Tangent bounds for a 2D quantum dot with 10 electrons (7 up, 3 down) at coupling 4

In the 2D continuum and in oscillator units, 10 electrons (7 up, 3 down) have H = Σ (pᵢ² + rᵢ²)/2 + Σ 4/rᵢⱼ, with 45 pairs. Bound the lowest energy E.

Final and intermediate bounds are rounded outwards (lower ones down, upper ones up), with their coefficients rounded in the safe direction. Gaps come from the printed bounds.

1. No repulsion. The shells hold 1, 2, 3, 1 up and 1, 2 down, with 13 quanta in all, so E ≥ 13 + 10 = 23.

2. One tangent. 1/r is convex in r², so 1/r ≥ 3/(2d) − r²/(2d³) for any d > 0, which leaves a solvable oscillator. The sum of rᵢⱼ² is the particle number times the sum of squared distances from the centre of mass, so only the relative modes soften, to a frequency Ω. Here Ω² = 1 − 40/d³ and the constant is 270/d. Filling shells, the relative modes give at least 22Ω. At and near the optimized d:
d = 3.6: Ω = √(1 − 40/3.6³) ≥ 0.3777 and E ≥ 1 + 22·0.3777 + 270/3.6 ≥ 84.30
d = 4.5: Ω = √(1 − 40/4.5³) ≥ 0.7490 and E ≥ 1 + 22·0.7490 + 270/4.5 ≥ 77.47

3. A tangent for each kind of pair. Take d = 3.5 for the 21 ↑↓ pairs, 3.7 for the 21 ↑↑ pairs and 3.6 for the three ↓↓ pairs.
The ↑ and ↓ clouds oscillate against each other at √(1 − 40/3.5³) ≥ 0.2589.
Within ↑ there are at least 17 quanta with zero-point motion, at √(1 − 28/3.7³ − 12/3.5³) ≥ 0.4090.
Within ↓ there are at least 4 quanta with zero-point motion, at √(1 − 12/3.6³ − 28/3.5³) ≥ 0.2995.
E ≥ 1 + 0.2589 + 17·0.4090 + 4·0.2995 + 126/3.5 + 126/3.7 + 18/3.6 ≥ 84.46.

4. A determinant. Fill the unit oscillator's orbitals, labelled by right and left circular quanta: (0,0) (1,0) (0,1) (2,0) (1,1) (0,2) (3,0) for spin up; (0,0) (1,0) (0,1) for spin down. The pair distribution follows from the form factors ⟨a|e^(ik·r)|b⟩, quoted without e^(−x/2), where x = k²/2. Each mode contributes the Laguerre polynomial Lₙ(y) on the diagonal, and the squared modulus (m!/n!)y^(n−m)[Lₘ^(n−m)(y)]² between m < n quanta, with y = x/2.
The diagonal form factors sum to 10 − 13x/2 + 7x²/8 − x³/48, whose square is 100 − 130x + 239x²/4 − 283x³/24 + 199x⁴/192 − 7x⁵/192 + x⁶/2304.
Exchange removes the sum of all squared moduli, 7 + 19x²/4 − x³ + 47x⁴/192 + x⁵/192 + x⁶/2304 (spin up) and 3 + x² (spin down).
Halving the rest, Σ⟨e^(ik·rᵢⱼ)⟩ = (45 − 65x + 27x² − 259x³/48 + 19x⁴/48 − x⁵/48)e^(−x). By Fourier transformation, xʲe^(−x) adds to ⟨rˢ⟩ the Gaussian's value times (−s/2)(1 − s/2)…(j − 1 − s/2).
In Σ⟨1/rᵢⱼ⟩ the powers of x count as 1, 1/2, 3/4, 15/8, … times √(π/2), which gives (45 − 65/2 + 81/4 − 1295/128 + 665/256 − 315/512)·√(π/2) ≤ 30.851.
No particle can lose a quantum, so the centre of mass is in its ground state, and the relative motion has the oscillator energy 13 + 9 = 22, half of it kinetic.

5. The upper bound. Stretching only the relative coordinates by t gives ⟨H⟩ ≤ 1 + 11/t² + 11t² + 123.41/t. At t = 1.83, E ≤ 108.56.

Result: 84.46 ≤ E ≤ 108.56. Relative to the trial energy's rise above step 1, 85.56, the gaps are 28.4% (one tangent) and 28.2% (tangents by spin). The trial state's pairs have an rms distance of 1.83·√(10·22/45) ≈ 4.05 and a mean 1/r of 0.375, where step 2's tangent at d = 3.6 credits them with 0.241.

The single tangent and the same determinant at other couplings, with gaps relative to the upper bound's rise above 23:
Coupling 0.8: 38.008 ≤ 1 + 22·√(1 − 8/2.6³) + 54/2.6 ≤ E ≤ 1 + 11(1.24² + 1/1.24²) + 24.6808/1.24 ≤ 44.972, a gap of 31.7%
Coupling 2.4: 63.03 ≤ 1 + 22·√(1 − 24/3.16³) + 162/3.16 ≤ E ≤ 1 + 11(1.6² + 1/1.6²) + 74.0424/1.6 ≤ 79.74, a gap of 29.5%
Coupling 6: 107.85 ≤ 1 + 22·√(1 − 60/4.04³) + 405/4.04 ≤ E ≤ 1 + 11(2.1² + 1/2.1²) + 185.106/2.1 ≤ 140.16, a gap of 27.6%
Coupling 10: 148.83 ≤ 1 + 22·√(1 − 100/4.7³) + 675/4.7 ≤ E ≤ 1 + 11(2.4² + 1/2.4²) + 308.51/2.4 ≤ 194.82, a gap of 26.8%
Coupling 20: 233.3 ≤ 1 + 22·√(1 − 200/5.9³) + 1350/5.9 ≤ E ≤ 1 + 11(3² + 1/3²) + 617.02/3 ≤ 306.9, a gap of 25.9%

Second case. 10 electrons (7 up, 3 down) have H = Σ (pᵢ² + rᵢ²)/2 + Σ 1/(2rᵢⱼ), with 45 pairs.

1. No repulsion. As in the last case.

2. One tangent. Here Ω² = 1 − 5/d³ and the constant is 33.75/d. Filling shells, the relative modes give at least 22Ω. At and near the optimized d:
d = 2.2: Ω = √(1 − 5/2.2³) ≥ 0.7283 and E ≥ 1 + 22·0.7283 + 33.75/2.2 ≥ 32.363
d = 2.45: Ω = √(1 − 5/2.45³) ≥ 0.8124 and E ≥ 1 + 22·0.8124 + 33.75/2.45 ≥ 32.648
d = 3.1: Ω = √(1 − 5/3.1³) ≥ 0.9122 and E ≥ 1 + 22·0.9122 + 33.75/3.1 ≥ 31.955

3. A tangent for each kind of pair. Take d = 2.3 for the 21 ↑↓ pairs, 2.6 for the 21 ↑↑ pairs and 2.3 for the three ↓↓ pairs.
The ↑ and ↓ clouds oscillate against each other at √(1 − 5/2.3³) ≥ 0.7674.
Within ↑ there are at least 17 quanta with zero-point motion, at √(1 − 3.5/2.6³ − 1.5/2.3³) ≥ 0.8231.
Within ↓ there are at least 4 quanta with zero-point motion, at √(1 − 1.5/2.3³ − 3.5/2.3³) ≥ 0.7674.
E ≥ 1 + 0.7674 + 17·0.8231 + 4·0.7674 + 15.75/2.3 + 15.75/2.6 + 2.25/2.3 ≥ 32.713.

4. A determinant. As in the last case.

5. The upper bound. Stretching only the relative coordinates by t gives ⟨H⟩ ≤ 1 + 11/t² + 11t² + 15.426/t. At t = 1.16, E ≤ 37.275.

Result: 32.713 ≤ E ≤ 37.275. Relative to the trial energy's rise above step 1, 14.275, the gaps are 32.4% (one tangent) and 32.0% (tangents by spin). The trial state's pairs have an rms distance of 1.16·√(10·22/45) ≈ 2.56 and a mean 1/r of 0.591, where step 2's tangent at d = 2.45 credits them with 0.389.

The single tangent and the same determinant at other couplings, with gaps relative to the upper bound's rise above 23:
Coupling 0.1: 25.0121 ≤ 1 + 22·√(1 − 1/2.26³) + 6.75/2.26 ≤ E ≤ 1 + 11(1.034² + 1/1.034²) + 3.0851/1.034 ≤ 26.0329, a gap of 33.7%
Coupling 0.3: 28.907 ≤ 1 + 22·√(1 − 3/2.36³) + 20.25/2.36 ≤ E ≤ 1 + 11(1.1² + 1/1.1²) + 9.2553/1.1 ≤ 31.815, a gap of 33.0%
Coupling 0.75: 37.134 ≤ 1 + 22·√(1 − 7.5/2.56³) + 50.625/2.56 ≤ E ≤ 1 + 11(1.23² + 1/1.23²) + 23.13825/1.23 ≤ 43.725, a gap of 31.8%
Coupling 1.25: 45.579 ≤ 1 + 22·√(1 − 12.5/2.77³) + 84.375/2.77 ≤ E ≤ 1 + 11(1.36² + 1/1.36²) + 38.56375/1.36 ≤ 55.649, a gap of 30.8%
Coupling 2.5: 64.44 ≤ 1 + 22·√(1 − 25/3.2³) + 168.75/3.2 ≤ E ≤ 1 + 11(1.6² + 1/1.6²) + 77.1275/1.6 ≤ 81.67, a gap of 29.4%